A ring of 25 squares around 1/3 of a flux quantum

· · · · · A · ·
· · · · · B · ·
· C D E F G H ·
· I J ○ ○ K L ·
M N ○ ○ ○ O P Q
R S T U V W · ·
· · · X Y · · ·

A flux f = 1/3 threads the hole ○, and the lettered unit squares are field-free, with Neumann walls. Bound the lowest eigenvalue λ₁ of the continuum magnetic Laplacian.

Bounds, including those on the difference between two levels, are rounded outwards (lower ones down, upper ones up). Gaps and that difference come from the printed bounds.

For an upper bound, let ψ have constant modulus, and let its phase change only across the strips from the hole to the outside: E, F and T of length 1; DJ, IJ, KL, MN, UX and VY of length 2; OPQ of length 3. They cross at right angles in J, and add like resistors, to Σ1/length = 19/3, so λ₁ ≤ (2π/3)²/(25×19/3) ≤ 0.0278.

From below, split ψ into its means on the squares and a remainder, which costs at least π². That gives 1/λ₁ ≤ 1/a + 1/π², where a is the lowest level of the squares' graph Laplacian, with the phase 2π/3 on ST. Less 0.0145, that matrix has these Gaussian pivots:

square | neighbours | diagonal | pivot
A | B | 0.9855 | 0.986
B | A G | 1.9855 | 0.971
C | D I | 1.9855 | 1.986
D | C E J | 2.9855 | 2.482
E | D F | 1.9855 | 1.583
F | E G | 1.9855 | 1.354
G | B F H K | 3.9855 | 2.217
H | G L | 1.9855 | 1.534
I | C J N | 2.9855 | 2.336
J | D I | 1.9855 | 0.700
K | G L O | 2.9855 | 2.372
L | H K P | 2.9855 | 1.604
M | N R | 1.9855 | 1.986
N | I M S | 2.9855 | 1.599
O | K P W | 2.9855 | 2.367
P | L O Q | 2.9855 | 1.588
Q | P | 0.9855 | 0.356
R | M S | 1.9855 | 1.319
S | N R T | 2.9855 | 1.015
T | S U | 1.9855 | 1.000
U | T V X | 2.9855 | 1.986
V | U W Y | 2.9855 | 2.482
W | O V | 1.9855 | 0.543
X | U Y | 1.9855 | 1.323
Y | V X | 1.9855 | 0.00052

All 25 are positive, so a > 0.0145 and λ₁ ≥ 0.0144. On Crouzeix–Raviart triangles of diameter h:

h | edges | Liu's bound | linear Ritz | gap/Ritz | time
1 | 170 | 0.0158 | 0.0199 | 21% | 20 ms
1/2 | 640 | 0.0168 | 0.0185 | 9.2% | 40 ms
1/4 | 2480 | 0.01734 | 0.01798 | 3.6% | 90 ms
1/8 | 9760 | 0.01752 | 0.01778 | 1.5% | 0.5 s

Given Liu's bound on a higher level, Lehmann–Goerisch with quartic elements encloses two.

f | graph bound | given | λ₁ | λ₂ | strips' bound
1/16 | 0.000519 | λ₃ ≥ 0.192 | 0.0006327 to 0.0006328 | 0.1167 to 0.1168 | 3π²/30400 ≤ 0.000974
1/8 | 0.00206 | λ₃ ≥ 0.202 | 0.002526 to 0.002527 | 0.1080 to 0.1082 | 3π²/7600 ≤ 0.00390
1/4 | 0.00824 | λ₃ ≥ 0.227 | 0.01002 to 0.01003 | 0.08492 to 0.08494 | 3π²/1900 ≤ 0.0156
1/3 | 0.0144 | λ₃ ≥ 0.243 | 0.01764 to 0.01765 | 0.06908 to 0.06909 | 4π²/1425 ≤ 0.0278
3/8 | 0.0181 | λ₃ ≥ 0.25 | 0.02216 to 0.02217 | 0.06157 to 0.06158 | 27π²/7600 ≤ 0.0351
7/16 | 0.0241 | λ₃ ≥ 0.257 | 0.02949 to 0.02950 | 0.05129 to 0.05130 | 147π²/30400 ≤ 0.0478
1/2 | 0.0283 | λ₃ ≥ 0.26 | 0.03462 to 0.03463 | 0.04516 to 0.04517 | 3π²/475 ≤ 0.0624

At f = 1/2 they avoid crossing by 0.0105 to 0.0106, and the lower quartic state has these probabilities, in percent and uncertified:

   ·    ·    ·    ·    ·  8.1    ·    ·
   ·    ·    ·    ·    ·  7.5    ·    ·
   ·  0.6  1.2  2.6  4.9  6.9  7.6    ·
   ·  0.3  0.6    ○    ○  7.1  7.6    ·
<0.1 <0.1    ○    ○    ○  6.8  7.6  8.1
 0.1  0.3  1.3  3.0  4.4  5.8    ·    ·
   ·    ·    ·  3.5  4.1    ·    ·    ·